Temple and Schur bounds for Cr₂Ni as a triangle

Sites 1, 3 are Cr³⁺ (s = 3/2); site 2 is Ni²⁺ (s = 1). H = Σ J Sᵢ·Sⱼ over 3 bonds (model values, cm⁻¹):
J = 9 on 1–2
J = 6 on 2–3
J = 3 on 1–3
Bound E(S), the lowest energy of total spin S, and find the ground state's spin.

Bounds are rounded outwards (lower ones down, upper ones up), and the terms of Schur's sum are rounded up. Errors and differences come from the printed numbers.

With S(…) summing spins, H is H₀ = 3 S₁·S₃ + 6 S(1,3)·S₂ plus V = 3 S₁·S₂. If S(1,3) has spin a, H₀ has Kambe's levels ε = −1.5 a(a+1) + 3 S(S+1) − 17.25. Also 3 S₁·S₂ ≥ −3×1×(3/2 + 1) = −7.5.

By Weyl, a sector's nth level is at least its nth ε − 7.5; ρ is this bound for n = 2. Its first Kambe state has ⟨H⟩ = η ≥ E, where each bond of V adds J × projection factors × the dot product of the groups it joins. V's squared elements w to other states follow from 6j symbols, and only nonzero ones are listed. Temple gives E ≥ η − Σw/(ρ − η) if η < ρ. The Schur complement gives E ≥ L if L < ρ and Σ w/(ε − 7.5 − L) ≤ η − L.

S = 1, 3 multiplets: a = 2 at ε = −20.25, 1 at −14.25, 0 at −11.25.
  η = −20.25 + 3×(1/2)×(−3) = −24.75, and ρ = −21.75.
  To a = 1 at −14.25: w = 3²×1 = 9
  Temple: E ≥ −24.75 − 9/3 ≥ −27.75.
  Schur: L = −26.61 works, as 9/4.86 ≤ 1.852 ≤ 1.86.

S = 0, 1 multiplet: a = 1 at ε = −20.25.
  η = −20.25 + 3×(1/2)×(−2) = −23.25, which is E.

S = 2, 3 multiplets: a = 3 at ε = −17.25, 2 at −8.25, 1 at −2.25.
  η = −17.25 + 3×(1/2)×(−4) = −23.25, and ρ = −15.75.
  To a = 2 at −8.25: w = 3²×7/10 = 6.3
  Temple: E ≥ −23.25 − 6.3/7.5 ≥ −24.09.
  Schur: L = −24.02 works, as 6.3/8.27 ≤ 0.762 ≤ 0.77.

Diagonalization certifies −25.808 ≤ E(1) ≤ −25.807. Errors from that upper end, relative to η − E ≈ −24.75 + 25.807 = 1.057, with Schur and Ritz keeping the lowest Kambe states exactly:
  Weyl: ≥ −27.75 (184%)
  Temple: ≥ −27.75 (184%)
  1 state: ≥ −26.61 (76%), ≤ −24.75 (100%)
  2 states: ≥ −26.01 (19%), ≤ −25.65 (15%)
Second-order perturbation theory, −24.75 − 9/6 ≈ −26.25, is too low by 42% of η − E.

For other spins Weyl gives E(3) ≥ −6.75 from a = 3, E(4) ≥ 17.25 from a = 3. So S = 1 is lowest, by between −24.02 + 25.807 = 1.787 and −23.25 + 25.808 = 2.558 cm⁻¹.